Intensity-dependent Rabi model with a Kerr term: can a converged truncation be trusted?

A doublet (σz = ±1, σ₊ = σ₋† = |↑⟩⟨↓|) couples to an untruncated oscillator a. In units of a's quantum,
H = a†a + 10σz + 0.0002a†²a² + 0.45(a√(a†a) + √(a†a)a†)(σ₊ + σ₋).
Among the states that H connects to |0,↓⟩ (no quanta), the lowest level seems to settle when a few are kept. Is that plateau the sector's ground energy?

Bounds are rounded outwards (lower ones down, upper ones up). Gaps and percentages come from the printed numbers, and the percentage for the plateau is rounded up.

a√(a†a)σ₊ annihilates |0,↓⟩, and √(a†a)a†σ₊ and √(a†a)a†σ₋ alternately generate |0,↓⟩, |1,↑⟩, |2,↓⟩, |3,↑⟩, |4,↓⟩, …. In this chain d(n) = ⟨n|H|n⟩ and β(n) = ⟨n−1|H|n⟩², counting sites from 0.
|2j,↓⟩: d(2j) = 2j − 10 + 0.0002(2j)(2j−1) = 0.0008j² + 1.9996j − 10, β(2j) = 0.2025(2j)².
|2j+1,↑⟩: d(2j+1) = (2j+1) + 10 + 0.0002(2j+1)(2j) = 0.0008j² + 2.0004j + 11, β(2j+1) = 0.2025(2j+1)².
Thus d = −10, 11, −7.9996, 13.0012, −5.9976, 15.004, −3.994, 17.0084, … and β = 0, 0.2025, 0.81, 1.8225, 3.24, 5.0625, 7.29, 9.9225, ….

Cut after sites 1, 2, 3, 4, 6 and 8, the chain gives the upper bounds −10.00963843, −10.00982681, −10.00983469, −10.00983499, −10.00983501 and −10.00983501.

Further along, a flat wave of alternating sign has about this energy:
n | (d(n) + d(n+1))/2 | β(n+1) | β(n+2) | mean d minus both √β
2 | 2.5008 | 1.8225 | 3.24 | −0.649
4 | 4.5032 | 5.0625 | 7.29 | −0.447
10 | 10.52 | 24.5025 | 29.16 | 0.170
20 | 20.58 | 89.3025 | 98.01 | 1.23
40 | 40.82 | 340.4025 | 357.21 | 3.47
100 | 102.5 | 2065.7025 | 2106.81 | 11.2
200 | 208.5 | 8181.2025 | 8262.81 | 27.2
400 | 432.5 | 32562.2025 | 32724.81 | 71.2

For any weight q > 0, a link can lower the energy by at most qψ(n)² + (β/q)ψ(n−1)², by a completed square. So H ≥ diag R, with R(n) = d(n) − q(n) − β(n+1)/q(n+1) and q(0) = 0. The weights q(2j) = 0.6(2j) and q(2j+1) = 0.75(2j+1) give
R(2j) = 0.0008j² + 1.9996j − 10 − 0.6(2j) − 0.27(2j+1) = 0.0008j² + 0.2596j − 10.27,
R(2j+1) = 0.0008j² + 2.0004j + 11 − 0.75(2j+1) − 0.3375(2j+2) = 0.0008j² − 0.1746j + 9.575.
So the lowest energy is E ≥ R(0) = −10.27.

Now keep up to 6 sites exact. For the tail, q(2j) = 0.5(2j) and q(2j+1) = 0.625(2j+1) give
R(2j) = 0.0008j² + 1.9996j − 10 − 0.5(2j) − 0.324(2j+1) = 0.0008j² + 0.3516j − 10.324,
R(2j+1) = 0.0008j² + 2.0004j + 11 − 0.625(2j+1) − 0.405(2j+2) = 0.0008j² − 0.0596j + 9.565.
Beyond site 5, R(n) ≥ R(6) = −9.262 ≥ x = −10.00985, so there the pivots of H − x, eliminated inwards by p(n) = d(n) − x − β(n+1)/p(n+1), are at least q(n). From q(6) = 3, rounding down:
p(5): 25.01385 − 7.29/3 → 22.58385
p(4): 4.01225 − 5.0625/22.58385 → 3.78808
p(3): 23.01105 − 3.24/3.78808 → 22.15573
p(2): 2.01025 − 1.8225/22.15573 → 1.92799
p(1): 21.00985 − 0.81/1.92799 → 20.58972
p(0): 0.00985 − 0.2025/20.58972 → 0.00001
All are positive, so E ≥ −10.00985. Each row below is a separate certificate, whose pivots keep more digits than the worked ones. With S = d(0) − E ≈ 0.00984:
last site kept | lower (pivots) | upper (chain cut there) | gap/S | time
1 | −10.01003 | −10.00963 | 0.041 | 3 ms
2 | −10.01001 | −10.00982 | 0.019 | 3 ms
3 | −10.00983532 | −10.00983469 | 6.4e-5 | 3 ms
4 | −10.00983521 | −10.00983499 | 2.2e-5 | 3 ms
5 | −10.0098350121 | −10.0098350101 | 2.0e-7 | 3 ms

So the plateau is the lowest level, to within 0.00003% of S. The last trial state peaks on site 0, |0,↓⟩, with ⟨a†a⟩ ≈ 6.87e-4 and ⟨σz⟩ ≈ −0.999 (uncertified). The first bound is short by 2644% of S.